Positive kernels for the spin-3/2 chain with XX couplings 1/r⁴ and short-range XX bonds

Each site n ∈ ℤ has a spin Sₙ of length 3/2 (ħ = 1), and

H = Σₙ Σᵣ J(r) (SˣₙSˣₙ₊ᵣ + SʸₙSʸₙ₊ᵣ) + Σₙ [−0.5 (SˣₙSˣₙ₊₁ + SʸₙSʸₙ₊₁)],

with J(r) = 1/r⁴ for every r ≥ 1. Bound the ground-state energy per site, e, with no cut-off on the range.

Bounds are rounded outwards (lower ones down, upper ones up), and each term of a lower bound is rounded down. Gaps and percentages come from the printed numbers.

For a block of ℓ adjacent spins with total spin T, let Q(ℓ) = (Tˣ)² + (Tʸ)² ≥ 0. Summed over positions, it holds each pair at distance r < ℓ with weight 2(ℓ − r), and each [(Sˣₙ)² + (Sʸₙ)²] with weight ℓ. Since J = 1, 1/16, 1/81, 1/256, 1/625, 1/1296, … is convex, the numbers a(ℓ) = [J(ℓ − 1) − 2J(ℓ) + J(ℓ + 1)]/2 are positive: a(4) ≈ 0.00307, a(5) ≈ 0.000739, a(6) ≈ 0.000237, a(7) ≈ 0.0000914, …. Per site, the sum of a(ℓ)Q(ℓ) over ℓ ≥ 4 is ½G(0) [(Sˣₙ)² + (Sʸₙ)²] + Σᵣ G(r) [SˣₙSˣₙ₊ᵣ + SʸₙSʸₙ₊ᵣ], where G equals J for r ≥ 3 and continues inwards along a straight line, G(2) = 431/20736, G(1) = 101/3456 and G(0) = 781/20736. G is called a positive kernel because this operator is nonnegative. Odd blocks have half-integer spin and Q ≥ 1/2, so it is even at least (1/2)[a(5) + a(7) + …] ≥ 0.0004.

Taking that operator out of H leaves J − G = 3355/3456 at r = 1 and 865/20736 at r = 2, the short-range terms, and the self-energy −(781/41472) [(Sˣₙ)² + (Sʸₙ)²]. This is the sum of the translates of

K = (1627/6912) (Sˣ₁Sˣ₂ + Sʸ₁Sʸ₂ + Sˣ₂Sˣ₃ + Sʸ₂Sʸ₃) + (865/20736) (Sˣ₁Sˣ₃ + Sʸ₁Sʸ₃) − (781/124416) [(Sˣ₁)² + (Sʸ₁)² + (Sˣ₂)² + (Sʸ₂)² + (Sˣ₃)² + (Sʸ₃)²],

and so at least K's lowest level per site. The sectors of K begin at −1.1561 for total Sᶻ = ±½ (12 states), −1.067 for ±3/2 (10), −0.856 for ±5/2 (6), −0.510 for ±7/2 (3) and −781/27648 ≈ −0.028 for ±9/2 (1). So e ≥ −1.1561 + 0.0004 = −1.1557.

A matrix-product state of bond dimension 24, with blocks of over 49 spins bounded piecewise by Cauchy–Schwarz, gives e ≤ −1.093. It has ⟨Q(4)⟩ = 2.19, ⟨Q(5)⟩ = 4.40, ⟨Q(6)⟩ = 3.06, ⟨Q(7)⟩ = 5.15 and ⟨Q(12)⟩ = 5.57. Its Σ a(ℓ)[⟨Q(ℓ)⟩ − min Q(ℓ)] over 4 ≤ ℓ ≤ 49 is 0.011, which is 18% of the gap from −1.093 down to −1.1557.

Using only blocks with ℓ ≥ 6 gives G(0), …, G(4) ≈ 0.00574, 0.00491, 0.00409, 0.00326, 0.00243, so J − G ≈ 0.9951, 0.0584, 0.0091, 0.0015. Sharing each remaining term unevenly among its copies on five spins gives

K = 0.1 (Sˣ₁Sˣ₂ + Sʸ₁Sʸ₂) + 0.14755 (Sˣ₂Sˣ₃ + Sʸ₂Sʸ₃) + 0.14755 (Sˣ₃Sˣ₄ + Sʸ₃Sʸ₄) + 0.1 (Sˣ₄Sˣ₅ + Sʸ₄Sʸ₅) + 0.04 (Sˣ₁Sˣ₃ + Sʸ₁Sʸ₃) − 0.0216 (Sˣ₂Sˣ₄ + Sʸ₂Sʸ₄) + 0.04 (Sˣ₃Sˣ₅ + Sʸ₃Sʸ₅) + 0.00455 (Sˣ₁Sˣ₄ + Sʸ₁Sʸ₄) + 0.00455 (Sˣ₂Sˣ₅ + Sʸ₂Sʸ₅) + 0.0015 (Sˣ₁Sˣ₅ + Sʸ₁Sʸ₅) + 0.02 [(Sˣ₁)² + (Sʸ₁)²] − 0.02 [(Sˣ₂)² + (Sʸ₂)²] − 0.0029 [(Sˣ₃)² + (Sʸ₃)²] − 0.02 [(Sˣ₄)² + (Sʸ₄)²] + 0.02 [(Sˣ₅)² + (Sʸ₅)²].

The lowest sectors of K begin at −1.113504 for total Sᶻ = ±½, −1.100 for ±3/2, −1.065 for ±5/2 and −0.989 for ±7/2. So e ≥ −1.1136 − 0.0004 (rounding of the couplings) = −1.114, leaving out the odd blocks' gain of about 0.00006.

Below, couplings that fit in a cluster are bounded by minimizing over density matrices with equal left and right marginals. The longer ones are each set to their least value, about −2.803 J(r), or absorbed in a kernel that equals J at those distances. It is the straight line, or an optimized one that may hold any squares of weighted sums of 25 adjacent spins and reweight the odd blocks. A gap is the distance to −1.093 as a fraction of |e| ≈ 1.093.

spins | ΣJ beyond the cluster | bond by bond | gap | straight line | gap | optimized | gap | its time
3 | 0.020 | −1.170 | 7.0% | −1.149 | 5.1% | −1.145 | 4.8% | 0.3 s
4 | 0.0075 | −1.154 | 5.6% | −1.130 | 3.4% | −1.128 | 3.2% | 0.6 s
5 | 0.0036 | −1.119 | 2.4% | −1.113 | 1.8% | −1.112 | 1.7% | 33 s

Altogether −1.112 ≤ e ≤ −1.093. The lower bound comes from the table's optimized entry for five spins, by a separate certificate that is not printed. On five spins the optimized kernel leaves a gap of 0.019, 1.4 times smaller than the 0.026 from bounding far bonds one by one. The kernels there, and the uncertified means of SˣₙSˣₙ₊ᵣ + SʸₙSʸₙ₊ᵣ, are:

r | J | straight-line G | optimized G | mean with the optimized G | in the trial state
0 | – | 0.0057 | 0.0031 | – | –
1 | 1.0 | 0.0049 | 0.0018 | −2.457 | −2.411
2 | 0.063 | 0.0041 | 0.0012 | 2.205 | 2.094
3 | 0.012 | 0.0033 | 0.0010 | −2.191 | −1.948
4 | 0.0039 | 0.0024 | 0.0012 | 2.364 | 1.850